Ground-state bootstrap of a pair of quartic oscillators

On the whole of ℝ², with ħ = 1, H = ½(p_x² + p_y²) + V and
  V = (x⁴ + y⁴) + 0.25xy − 0.5x².
Bound the ground energy E₀ on both sides.

Bounds, including derived ones, are rounded outwards (lower ones down, upper ones up). Widths and growth factors come from the printed numbers, and keep two significant digits.

Expanded, V = x⁴ + y⁴ − 0.5x² + 0.25xy. The ground state is invariant under (x, y) → (−x, −y). The partial derivatives of V are
  V_x = 4x³ − x + 0.25y
  V_y = 4y³ + 0.25x
Stationarity, ⟨[H, O]⟩ = 0, gives
  O = xp_x: ⟨p_x²⟩ = 4⟨x⁴⟩ − ⟨x²⟩ + 0.25⟨xy⟩
  O = yp_y: ⟨p_y²⟩ = 4⟨y⁴⟩ + 0.25⟨xy⟩
  O = xp_y − yp_x: −4⟨x³y⟩ + 4⟨xy³⟩ + 0.25⟨x²⟩ + ⟨xy⟩ − 0.25⟨y²⟩ = 0
So E₀ = ⟨ε⟩, with ε = 3x⁴ + 3y⁴ − x² + 0.5xy.

Every state has ⟨O†O⟩ ≥ 0, and the ground state also has ⟨O†[H, O]⟩ ≥ 0, as O cannot lower its energy. For O = ∂_x + W, with a polynomial W, these are ⟨P⟩ ≥ 0 and ⟨N⟩ ≥ 0, where
  P = xV_x + W² − W_x, N = ½V_xx − 2WV_x + 0.5|∇W|², and likewise in the other variables.

From below:
  O = ∂_x + x + 0.1y: P₁ = 4x⁴ + 0.45xy + 0.01y² − 1
  O = ∂_y + 0.1x + 1.3y: P₂ = 4y⁴ + 0.01x² + 0.51xy + 1.69y² − 1.3
  ε − 0.5P₁ − 0.5P₂ = x⁴ + y⁴ − 1.005x² + 0.02xy − 0.85y² + 1.15
This equals 0.69 + vᵀGv, where the positive pivots of G's Gaussian elimination show that it is a sum of squares:
  v = (y², xy, x², 1), G = [1, 0, −0.02, −0.425; 0, 0.04, 0, 0.01; −0.02, 0, 1, −0.5025; −0.425, 0.01, −0.5025, 0.46], pivots ≈ 1.0, 0.040, 1.0, 0.016
Hence E₀ ≥ 0.69.

From above:
  O = ∂_x + 2.8x: N₃ = −22.4x⁴ + 11.6x² − 1.4xy + 3.42
  O = ∂_y + 2.6y: N₄ = −20.8y⁴ − 1.3xy + 6y² + 3.38
  −ε − 0.16N₃ − 0.2N₄ = 0.584x⁴ + 1.16y⁴ − 0.856x² − 0.016xy − 1.2y² − 1.2232
This equals −1.88 + vᵀGv:
  v = (y², xy, x², 1), G = [1.16, 0, −0.01, −0.6; 0, 0.02, 0, −0.008; −0.01, 0, 0.584, −0.428; −0.6, −0.008, −0.428, 0.6568], pivots ≈ 1.2, 0.020, 0.58, 0.022
Hence E₀ ≤ 1.88.

Give weight 1 to x and y and weight 2 to each momentum. Both conditions, for all O up to a total weight, and stationarity, for products of two such O, form a semidefinite program in the moments. Its least and greatest ⟨H⟩ bound E₀, and its duals are checked exactly. The width between the bounds is relative to the zero-point energy, E₀ − min V ≈ 1.27.

constraints | free moments | lower | upper | width | seconds
⟨V⟩ with position moments only | 8 | −0.0936 | none | — | 0.02
weight 2, without ⟨O†[H, O]⟩ ≥ 0 | 7 | 0.71 | none | — | 0.02
weight 2 (8 operators) | 7 | 0.71 | 1.85 | 0.90 | 0.04
weight 3 (16 operators) | 15 | 1.1750 | 1.247 | 0.057 | 0.06
weight 4 (30 operators) | 24 | 1.180921 | 1.1825 | 0.0012 | 0.2
weight 5 (50 operators) | 39 | 1.18095191 | 1.1809551 | 2.5×10⁻⁶ | 0.5
weight 6 (80 operators) | 55 | 1.18095199 | 1.18095202 | 2.4×10⁻⁸ | 2

Trial states give E₀ ≤ 1.1828 (Hartree product) and E₀ ≤ 1.18095200 (44 oscillator states a variable). The bootstrap's upper bound passes the first at weight 4.

With constraints left out at weight 4, each bound's distance from the opposite end of the best interval, [1.18095199, 1.18095200], grows by the factor in brackets:

restriction | lower | upper
no product of two momenta | 1.18068 (×8.8) | 1.1825 (×1.0)
no O above weight 2 mixes variables | 1.180903 (×1.6) | 1.1826 (×1.1)
⟨O†[H, O]⟩ ≥ 0 only to weight 3, stationarity kept | 1.1750 (×190) | 1.247 (×43)
no O of weight 4 acts on x | 1.1770 (×130) | 1.224 (×28)
no O of weight 4 acts on y | 1.1789 (×66) | 1.206 (×16)

The same constraints bound other means. The further columns are uncertified.

mean of | certified at weight 4 | a loose optimum at weight 2, without ⟨O†[H, O]⟩ ≥ 0 | Hartree product state
x² | [0.3263, 0.3285] | 0.50 | 0.33
y² | [0.28721, 0.28808] | 0.40 | 0.29
xy | [−0.01470, −0.01408] | −0.044 | 0 within 10⁻⁴
x⁴ | [0.28150, 0.28206] | 0.25 | 0.28
p_x² | [0.7956, 0.7968] | 0.50 | 0.80

The covariance of x and y is in [−0.01470, −0.01408], so they are anticorrelated. O = x − 0.28y − 0.1x³ + 0.01x²y has zero mean, ⟨O[H, O]⟩ ≤ 0.4529 and ⟨O²⟩ ≥ 0.3027, so E₁ − E₀ ≤ 1.497 (diagonalization gives 1.482). The harmonic approximation min V + ½Σω, with min V ≈ −0.0935 and ω ≈ 1.094, 1.581, gives 1.244, which is provably too high.